A band-filling lower bound for the Kondo lattice model on the triangular bilayer at n = 1

Spin-½ electrons move on an infinite two-dimensional lattice with sites A and B in each cell. Each site i also has a localized spin ½, labelled i′. Each cell's bonds, with the far end's cell offset in brackets, are of two types:
  α: A–A(1,0), B–B(1,0), A–A(0,1), B–B(0,1), A–A(1,1), B–B(1,1)
  β (between the layers): A–B
Each site has seven bonds.

  H = −Σ_bonds t T_ij + Σ_sites J_K S_i·S_i′,

with T_ij = Σ_σ (c†_iσ c_jσ + h.c.), n_i = n_i↑ + n_i↓ and S_i the spin at i. Here t = 1 and J_K = 3. There is n = 1 electron per site, and e is the ground-state energy per site. How well does Pauli's principle for composite fermions bound e?

Bounds are rounded outwards (lower ones down, upper ones up). Gaps and percentages come from the printed numbers.

All sites are equivalent, so a ground state averaged over lattice symmetries and spin rotations has ⟨n_iσ⟩ = 1/2. Let F_i = (S_i′·σ)c_i, with σ the Pauli matrices, and y = S_i·S_i′. Summed over spin, c†F = 2y and F†F = (3/4)n_i − 2y. The mean anticommutators are 1 for c and 3/4 − 2⟨y⟩ for F, with no cross term, and ⟨y⟩ ≥ −3/4 makes the latter at most 9/4. For any μ and λ, H − (μ − 3λ/4)N is a quadratic form in (c, F), and each level ε of the hopping matrix gives it the block [[ε − μ, 0.75 + λ/2], [0.75 + λ/2, λ]]. Since 0 ≤ A†A ≤ {A, A†} for any sum A of these operators, the matching block of occupations lies between 0 and diag(1, 9/4). Its least energy f is the sum of the negative eigenvalues of that diagonal matrix times the form's block. They solve E² − τE + D = 0, with τ the product's trace and D its determinant. With both spins,
  e ≥ μ − 0.75λ + 2 avg f(ε),
where avg is the mean over the levels.

At wave vector k the levels solve ε² + (4 cos k₁ + 4 cos k₂ + 4 cos(k₁ + k₂))ε + 5 + 4 cos k₁ + 4 cos k₂ + 2 cos 2k₁ + 4 cos(k₁ + k₂) + 4 cos(k₁ − k₂) + 2 cos 2k₂ + 4 cos(2k₁ + k₂) + 4 cos(k₁ + 2k₂) + 2 cos(2k₁ + 2k₂) = 0. Let w sum the products of t over the walks of j steps from A to each site. By j:
    1: 1 on A(−1,−1), A(−1,0), A(0,−1), B, A(0,1), A(1,0), A(1,1). Σw² = 7.
    2: 7 on A; 2 on 18 sites; 1 on 6 sites. Σw² = 127.
    3: 19 on B; 18 on 6 sites; 12 on A; 6 on 24 sites; 3 on 18 sites; 1 on 6 sites. Σw² = 3481.
    4: 127 on A; 72 on 6 sites; 64 on 6 sites; 60 on 6 sites; 48 on B; 40 on 6 sites; 24 on 12 sites; 16 on 12 sites; 12 on 18 sites; 6 on 6 sites; 4 on 18 sites; 1 on 6 sites. Σw² = 118399.
    5: 511 on B; 495 on 6 sites; 480 on A; 320 on 6 sites; 280 on 6 sites; 260 on 12 sites; 180 on 6 sites; 150 on 12 sites; 85 on 6 sites; 80 on 12 sites; 60 on 6 sites; 40 on 6 sites; 35 on 12 sites; 30 on 6 sites; 20 on 18 sites; 10 on 12 sites; 5 on 18 sites; 1 on 6 sites. Σw² = 4502377.
    6: 3481 on A; 2610 on 6 sites; 2400 on B; 2346 on 6 sites; 2070 on 6 sites; 1620 on 6 sites; 1440 on 6 sites; 1320 on 6 sites; 930 on 12 sites; 780 on 12 sites; 710 on 6 sites; 470 on 6 sites; 420 on 6 sites; 330 on 12 sites; 240 on 6 sites; 210 on 12 sites; 171 on 6 sites; 120 on 6 sites; 90 on 12 sites; 66 on 12 sites; 60 on 12 sites; 30 on 18 sites; 20 on 6 sites; 15 on 12 sites; 6 on 18 sites; 1 on 6 sites. Σw² = 181870129.
The moment M_j = avg ε^j is (−1)^j w at the start, and M_2j = Σw². These and longer walks give M_1 = 0, M_2 = 7, M_3 = −12, M_4 = 127, M_5 = −480, M_6 = 3481, M_7 = −18060 and M_8 = 118399.

A site's |t| add up to 7, so x = ε/7 lies in [−1, 1], and any polynomial p(x) ≤ f there gives a bound. It suffices that p ≤ 0, p ≤ τ and p² − τp + D ≥ 0, which exact root isolation confirms. The mean of x^j is M_j/7^j, shown rounded where it is long.
  μ = −0.5, λ = 0.2: τ = ε + 0.95, D = 0.45ε − 1.400625, p = −3.391x² + 3.452x − 0.879, and −0.65 + 2(−0.879 − 3.391 × 1/7) gives e ≥ −3.3769.
  μ = −0.2, λ = 0.3: τ = ε + 0.875, D = 0.675ε − 1.6875, p = 0.008x⁴ − 1.731x³ − 3.692x² + 4.128x − 0.956, and −0.425 + 2(−0.956 − 3.692 × 1/7 − 1.731 × (−12/343) + 0.008 × 0.052895) gives e ≥ −3.2699.
  μ = −0.2, λ = 0.2: τ = ε + 0.65, D = 0.45ε − 1.535625, p = −1.831x⁶ + 0.023x⁵ + 3.24x⁴ − 0.51x³ − 4.293x² + 3.813x − 0.97, and −0.35 + 2(−0.97 − 4.293 × 1/7 − 0.51 × (−12/343) + 3.24 × 0.052895 + 0.023 × (−0.028560) − 1.831 × 0.029588) gives e ≥ −3.2478.
For the last, with each entry rounded from its exact value:
ε | τ | D | roots | f | p
−7 | −6.350 | −4.686 | −7.018, 0.668 | −7.018 | −7.180
−5.25 | −4.600 | −3.898 | −5.331, 0.731 | −5.331 | −5.336
−3.5 | −2.850 | −3.111 | −3.692, 0.842 | −3.692 | −3.713
−1.75 | −1.100 | −2.323 | −2.170, 1.070 | −2.170 | −2.171
0 | 0.650 | −1.536 | −0.956, 1.606 | −0.956 | −0.970
1.75 | 2.400 | −0.748 | −0.279, 2.679 | −0.279 | −0.281
3.5 | 4.150 | 0.039 | 0.010, 4.140 | 0 | −0.026
5.25 | 5.900 | 0.827 | 0.144, 5.756 | 0 | −0.035
7 | 7.650 | 1.614 | 0.217, 7.433 | 0 | −0.528

Upper bounds come from trial states. Uncorrelated sites, filled at random so as to minimize just the on-site terms, have energy −2.25. A Fermi sea among frozen local spins (hardly any net spin) gives e ≤ −2.2359. Separate strips holding 3/7 of the bonds, in matrix-product states of bond dimension 120, give e ≤ −2.5842. A gap is the distance from a lower bound to −2.5842, relative to the energy −2.25 + 2.5842 = 0.3342 gained over the uncorrelated sites.

Higher degrees use longer walks:
highest degree allowed | μ | λ | lower bound | gap | seconds
2 | −0.5 | 0.2 | −3.3769 | 237% | 0.2
4 | −0.2 | 0.3 | −3.2699 | 205% | 0.2
6 | −0.2 | 0.2 | −3.2478 | 199% | 0.2
8 | −0.11 | 0.21 | −3.2251 | 192% | 0.2
12 | −0.11 | 0.21 | −3.2246 | 192% | 0.4
16 | −0.11 | 0.22 | −3.2244 | 192% | 0.6
24 | −0.12 | 0.22 | −3.2233 | 191% | 1

Bounding the two parts of H separately gives −2.1371 for the free band (at degree 24) and −2.25 for the on-site term, or −4.3871 together, a gap of 539%. The table's last row closes 65% of that. With λ = 0, which leaves out the identity for F†F, degree 24 gives −3.2921 in place of −3.2233.

Anderson's bound instead spreads one cell of H − μN over equivalent terms of an operator h on the sites A00 B00 A01 A11, numbered from 1, and takes its lowest level over all particle numbers. Sites are named by position, so B10 is site B of cell (1,0). The best weights, at μ = 1.49, round to
  h = −4.67(T_13 + T_14)/2 − 1.33 T_34 − T_12 + 4.13 S_1·S_1′ + 0.03 S_2·S_2′ + 1.84(S_3·S_3′ + S_4·S_4′)/2 − 0.98 n_1 + 0.06 n_2 − 2.06(n_3 + n_4)/2.
With 0, 1, 2, … electrons the lowest levels are about 0.00, −6.74, −10.69, −11.380, −11.382, −11.380, −10.90, −10.03, −5.96. The proved minimum gives e ≥ [−11.3824 + 1.49 × 2]/2 = −4.2012. A separate certificate, not shown, has less rounded coefficients, and its own minimum over all particle numbers gives −4.2008.
Below, J_K varies, and new upper bounds are from mean-field states or uncorrelated sites.
J_K | separate parts | degree 24 | cluster | upper bound
0.75 | −2.6996 | −2.2457 | −3.6741 | −2.1231
1.5 | −3.2621 | −2.5021 | −3.8058 | −2.1461
3 | −4.3871 | −3.2233 | −4.2008 | −2.5842
6 | −6.6371 | −5.0684 | −5.6106 | −4.5000
12 | −11.1371 | −9.2863 | −9.5432 | −9.0000
The cluster never beats the degree-24 bound here.

Result: −3.2233 ≤ e ≤ −2.5842, a gap of 191%. The lower bound comes from band filling at degree 24, by a separate certificate that is not shown.